Lowest level of a quantum-well structure with 350 meV barriers

In this cross-section the outer rectangles reach to infinity. The inner columns are 5, 8 and 4 nm wide, and the inner rows, from the top, 3 and 4 nm high.

  1   [2]   3    4    5
  6   [7]  [8]  [9]  10
 11  [12] [13]  14   15
 16  [17]  18   19   20

Brackets mark the well material, with V = 0 and effective mass m = 0.067. Elsewhere V = 350 meV and m = 0.1. Bound the lowest level E of −∇·c∇ + V in the plane, where c = (38.1/m) meV·nm², and its binding energy below the continuum of the quantum wells. Then bound the probabilities of some well-occupied rectangles.

Bounds, including those on the binding energy and probabilities, are rounded outwards (lower ones down, upper ones up). Gaps, binding energies and the probabilities' ranges come from the printed bounds.

In meV and nm, c = 568.7 in the well and 381.0 outside. Motion along any one column or row costs at least that line's one-dimensional lowest level ε.

line | well widths | ε ≥
column 1, 6, 11, 16 | no well | 350
column 2, 7, 12, 17 | unbounded | 0
column 3, 8, 13, 18 | 7 nm | 54.7
column 4, 9, 14, 19 | 3 nm | 147.6
column 5, 10, 15, 20 | no well | 350
row 1, 2, 3, 4, 5 | 5 nm | 84.8
row 6, 7, 8, 9, 10 | 17 nm | 13.8
row 11, 12, 13, 14, 15 | 13 nm | 21.6
row 16, 17, 18, 19, 20 | 5 nm | 84.8

The outermost lines put the continuum's edge between 84.889 and 84.890. With ε as the potential along the other axis, and the smaller c throughout, the adiabatic bound is E ≥ 43.9 by columns and 43.7 by rows. Hard walls around a 13×7 nm rectangle give E ≤ 568.7×218π²/8281 ≤ 147.8, too high to show binding.

Hersch's method gives each shared border its own number p, and adds p∫ψ² over that border to the energy on one side and −p∫ψ² on the other, which changes nothing in total. Each rectangle then separates into intervals with these Robin coefficients at their ends (c∂ψ/∂n + pψ = 0), and E is at least the lowest rectangle's level. The table gives each interval's two coefficients and its ground state, with rounded constants and coordinates measured within the rectangle, and adds up the exact levels, each rounded down.

rectangle | x ends: ground state | y ends: ground state | level ≥
1 | (open, −330): exp(0.866x) | (−40, open): exp(−0.105y) | 350 − 285.9 − 4.2 = 59.9
2 | (330, 185): sin(0.354x + 0.55) | (−85, open): exp(−0.149y) | 71.0 − 12.8 = 58.2
3 | (−185, −95): cosh(0.487(8−x) − 0.57) | (−275, open): exp(−0.722y) | 350 − 90.3 − 198.5 = 61.2
4 | (95, 290): sin(0.407(4−x) + 0.49) | (−365, open): exp(−0.958y) | 350 + 63.1 − 349.7 = 63.4
5 | (−290, open): exp(−0.761x) | (−160, open): exp(−0.420y) | 350 − 220.8 − 67.2 = 62.0
6 | (open, −335): exp(0.879x) | (−10, 40): cos(0.147y + 0.18) | 350 − 294.6 + 8.2 = 63.6
7 | (335, 20): sin(0.259x + 0.41) | (−10, 85): cos(0.191y + 0.092) | 37.9 + 20.7 = 58.6
8 | (−20, 200): sin(0.120(8−x) + 0.33) | (−20, 275): sin(0.300(3−y) + 0.55) | 8.1 + 51.0 = 59.1
9 | (−200, 385): sinh(0.336(4−x) + 0.54) | (130, 365): cos(0.466y − 0.46) | −64.2 + 123.5 = 59.3
10 | (−385, open): exp(−1.01x) | (260, 160): cos(0.528y − 0.91) | 350 − 389.1 + 106.2 = 67.1
11 | (open, −340): exp(0.892x) | (45, 10): cos(0.181y − 0.58) | 350 − 303.5 + 12.4 = 58.9
12 | (340, 15): sin(0.254x + 0.40) | (90, 10): cos(0.194y − 0.68) | 36.7 + 21.3 = 58.0
13 | (−15, 310): sin(0.142(8−x) + 0.25) | (270, 20): sin(0.287y + 0.54) | 11.3 + 46.8 = 58.1
14 | (−310, 205): cosh(0.814(4−x) + 0.79) | (340, −130): sinh(0.316y + 0.37) | 350 − 252.6 − 38.2 = 59.2
15 | (−205, open): exp(−0.538x) | (45, −260): cosh(0.686y + 0.17) | 350 − 110.4 − 179.6 = 60.0
16 | (open, −330): exp(0.866x) | (open, −45): exp(0.118y) | 350 − 285.9 − 5.4 = 58.7
17 | (330, 195): sin(0.357x + 0.55) | (open, −90): exp(0.158y) | 72.4 − 14.3 = 58.1
18 | (−195, 50): cosh(0.512(8−x) + 0.26) | (open, −270): exp(0.709y) | 350 − 99.9 − 191.4 = 58.7
19 | (−50, 330): sin(0.186(4−x) + 0.21) | (open, −340): exp(0.892y) | 350 + 13.2 − 303.5 = 59.7
20 | (−330, open): exp(−0.866x) | (open, −45): exp(0.118y) | 350 − 285.9 − 5.4 = 58.7

Hence E ≥ 58.0, set by rectangle 12. Subdividing tightens this. Each row below uses the optimal p on its grid for the lower bound, and Rayleigh–Ritz with piecewise biquadratic functions for the upper one. Those end in exponential tails.

parts per inner side | per open side | numbers p | lower | upper | gap/binding | time
1 | 1 | 31 | 58.57 | 68.81 | 44% | 10 ms
2 | 2 | 142 | 60.56 | 62.02 | 6.2% | 30 ms
4 | 4 | 604 | 61.16 | 61.51 | 1.5% | 70 ms
8 | 8 | 2488 | 61.372 | 61.460 | 0.38% | 0.4 s
16 | 17 | 10676 | 61.433 | 61.456 | 0.098% | 2.9 s

It binds by 23.433 to 23.457 meV (the table divides by the first), where the adiabatic bound allows 41.0 and the certificate 26.9.

Add a potential ±v where the ground state has probability P. As a trial state it gives E(±v) ≤ E ± vP, so with E ≤ 61.456, Hersch's lower bounds on E(+v) and E(−v) confine P.

place | v | E(+v) ≥ | E(−v) ≥ | proved range of P | best trial state
13 | 5 | 62.553 | 60.118 | 21.9% to 26.8% | 24.3%
12 | 5 | 62.405 | 60.291 | 18.9% to 23.3% | 21.2%
8 | 5 | 62.183 | 60.519 | 14.5% to 18.8% | 16.6%
7 | 5 | 62.104 | 60.609 | 12.9% to 17.0% | 15.0%
the barrier | 5 | 61.640 | 61.100 | 3.6% to 7.2% | 5.4%